Delsarte–Yudin bounds for 125 particles on the sphere S² with the softened repulsion 1/(r² + 0.04)²

N = 125 classical particles lie on the unit sphere in ℝ³, and r is the chord between two. The energy E sums 1/(r² + 0.04)² over all 7750 pairs, and E₀ is its minimum.

Bounds are rounded outwards (lower ones down, upper ones up). Gaps come from the printed bounds, and shares of the gap are rounded so that they add up.

With t = x·y = 1 − r²/2, a pair has f(t) = 1/(2.04 − 2t)². The zonal polynomials of S² are P₁ = t, P₂ = (3t² − 1)/2, P₃ = (5t³ − 3t)/2, P₄ = (35t⁴ − 30t² + 3)/8, P₅ = (63t⁵ − 70t³ + 15t)/8, P₆ = (231t⁶ − 315t⁴ + 105t² − 5)/16, … By the addition theorem, each structure factor S_k = 1 + (2/125) Σ_pairs P_k(t) is a sum of squares. For h = Σ c_k P_k,
E = 7812.5 c₀ − 62.5 h(1) + Σ_pairs (f − h) + 62.5 Σ_(k≥1) c_k S_k,
so E₀ ≥ 7812.5 c₀ − 62.5 h(1) if h ≤ f and c₁, c₂, … ≥ 0.

Where should h touch f? The uniform moments are ⟨t^j⟩ = 0, 1/3, 0, 1/5, 0, 1/7, 0, 1/9, 0, … If S₁ to S_m vanished, a particle's 124 partners would have Σ t^j = 125⟨t^j⟩ − 1 = −1, 122/3, −1, 24, −1, 118/7, −1, 116/9, −1, … up to j = m. Rule m, the Gauss or Radau quadrature for these sums, puts w partners at each root t of a polynomial. As f's derivatives are nonnegative, its Hermite interpolant there is an h ≤ f. Each has c_k ≥ 0, and proves E₀ ≥ 62.5 Σ w f. The last column is the rule's own 1 + Σ w P_(m+1)(t), which no real configuration can make negative. The table skips some m, and its entries are calculated from the unrounded t and w.
m | polynomial | t (w) | f(t) | lower bound | S_(m+1)
1 | 124t + 1 | −0.008 (124) | 0.2365 | 1833 | −61
2 | (t + 1)(369t − 119) | −1 (30.99), 0.322 (93.01) | 0.06127, 0.5139 | 3105 | −67
3 | 363t² + 6t − 119 | −0.581 (61.98), 0.564 (62.02) | 0.09755, 1.204 | 5045 | −47
4 | (t + 1)(595t² − 226t − 119) | −1 (13.77), −0.296 (63.52), 0.676 (46.71) | 0.06127, 0.1444, 2.110 | 6786 | −50
5 | 580t³ + 15t² − 342t − 3 | −0.777 (34.42), −0.009 (55.07), 0.759 (34.51) | 0.07745, 0.2362, 3.684 | 8925 | −39
7 | 763t⁴ + 28t³ − 642t² − 12t + 63 | −0.862 (21.54), −0.346 (40.38), 0.327 (40.39), 0.845 (21.7) | 0.07055, 0.1339, 0.5212, 8.123 | 12765 | −33
13 | degree 7 | −0.950 (7.98), −0.745 (17.23), −0.414 (23.52), −0.014 (25.76), 0.386 (23.56), 0.718 (17.35), 0.927 (8.6) | 0.06443, 0.08023, 0.1215, 0.2337, 0.6222, 2.742, 29.15 | 20235 | −23
19 | degree 10 | −0.976 (3.9), −0.874 (8.75), …, 0.612 (14.07), 0.809 (10.45), 0.942 (6.06) | 0.06278, 0.06972, …, 1.498, 5.611, 40.87 | 21794 | −3.8
20 | degree 11 | −1 (0.83), −0.951 (5.1), …, 0.615 (13.86), 0.810 (10.37), 0.942 (6.04) | 0.06127, 0.06433, …, 1.521, 5.651, 40.94 | 21800 | 11
At m = 21, the rule has a root outside (−1, 1). Rule 20 has S₂₂ = 20, S₂₃ = −13, S₂₄ = −3.1, S₂₅ = 1.0, S₂₆ = −1.4.

For an explicit h of degree 5, round the nodes to −0.8, −0.8, 0, 0, 0.8, 0.8 (doubled where h is tangent). Calculated unrounded and shown to 5 decimals, f's divided differences are
order 0: 0.07547, 0.07547, 0.24029, 0.24029, 5.16529, 5.16529
order 1: 0.08294, 0.20602, 0.47116, 6.15625, 46.95718
order 2: 0.15386, 0.33142, 7.10636, 51.00116
order 3: 0.22196, 4.23433, 54.86851
order 4: 2.50773, 31.64636
order 5: 18.21164
h = 0.07547 + 0.08294(t + 0.8) + 0.15386(t + 0.8)² + 0.22196(t + 0.8)²t + 2.50773(t + 0.8)²t² + 18.21164(t + 0.8)²t²(t − 0.8)
= 0.24029 + 0.47116t − 7.21042t² − 7.42112t³ + 17.07705t⁴ + 18.21164t⁵
= 1.25223 + 3.82348 P₁ + 4.95137 P₂ + 5.12562 P₃ + 3.90332 P₄ + 2.31259 P₅.
Here f − h = (t + 0.8)²t²(t − 0.8)² f⁽⁶⁾(ξ)/720 ≥ 0, h(1) = 21.3686 and E₀ ≥ 8447.

Rule 20 violates S₂₃ ≥ 0. Linear programs go further, with h ≤ f proved in interval arithmetic.
degree | k > 20 held at S_k ≈ 0 | nearest shells t (w) with w ≥ 0.01, uncertified | lower bound | next S_k ≤ −0.002 (k ≤ 50) | seconds
23 | 23 | 0.615 (13.81), 0.81 (10.36), 0.942 (6.04) | 21801 | S₂₄ = −15 | 0.1
24 | 23, 24 | 0.616 (13.7), 0.81 (10.32), 0.942 (6.03) | 21802 | S₂₅ = −14 | 0.1
25 | 23, 24, 25 | 0.62 (13.28), 0.811 (10.24), 0.942 (6.02) | 21806 | S₂₆ = −8.2 | 0.1
26 | 23, 24, 25, 26 | 0.625 (12.69), 0.811 (10.17), 0.942 (6.02) | 21808 | S₂₇ = −12 | 0.2
50 | 23, 24, 25, 26, 27, 28, 29, 30, 31, 32, 33, 34, 35, 39, 40, 45, 46, 47, 48, 49, 50 | 0.778 (5.65), 0.832 (5.5), 0.943 (5.88) | 21841 | – | 0.4

The best of 1000 numerical descents has, numerically, the point group C2, 63 kinds of site and the Delaunay coordinations 5 (×12), 6 (×113), with t from −1 to 0.952. Its verified energy gives 21841 ≤ E₀ ≤ 21944. Relative to the upper bound, the gap is 92% at degree 1, 86% at 2, 77% at 3, 69% at 4, 59% at 5, 42% at 7, 7.8% at 13, 0.68% at 19, 0.66% at 20, 0.65% at 23, 0.65% at 24, 0.63% at 25, 0.62% at 26 and 0.47% at 50.

Of the remaining gap of 103, Σ (f − h) supplies 51.3% (all shares are uncertified, and from unrounded values). Here the trial's pairs are assigned to the relaxed optimum's nearest shell in t, for the first 7 of 21:
r | partners, relaxed | partners, trial | share of gap
0.339 | 5.88 | 5.94 | 39.3%
0.580 | 5.50 | 5.49 | 2.6%
0.666 | 5.65 | 5.94 | 0.3%
0.867 | 9.59 | 8.77 | 0.1%
0.956 | 4.75 | 5.31 | under 0.1%
1.046 | 2.10 | 2.91 | under 0.1%
1.138 | 11.5 | 9.18 | under 0.1%
The S_k supply 48.7%, with 26.7% from those that the next table leaves out. Forbidding P_k at degree 50 adds the last column to the relative gap. A 0 means zero within the solvers' tolerance.
k | c_k | relaxed S_k | trial S_k | share of gap | loss
1 | 12.3 | 0 | 1.6×10⁻⁹ | under 0.1% | 96%
2 | 17.8 | 0 | 0.00012 | 0.1% | 89%
16 | 1.51 | 0 | 0.059 | 5.5% | 2.4%
18 | 0.383 | 0 | 0.088 | 2.1% | 0.59%
19 | 0.150 | 0 | 0.74 | 6.8% | 0.14%
20 | 0 | 4.0 | 7.3 | 0% | 0
21 | 0 | 13 | 5.8 | 0% | 0
22 | 0 | 0.36 | 1.7 | 0% | 0
23 | 0.0783 | 0 | 0.71 | 3.4% | 0.11%
25 | 0.171 | 0 | 0.40 | 4.1% | 0.098%

No slack term can exceed the gap, so a ground state has every r ≥ 0.14 (by interval bounds on the last f − h; the trial's least is 0.310) and S₁ ≤ 103/(62.5c₁) ≤ 0.14, or |Σx| ≤ 4.2.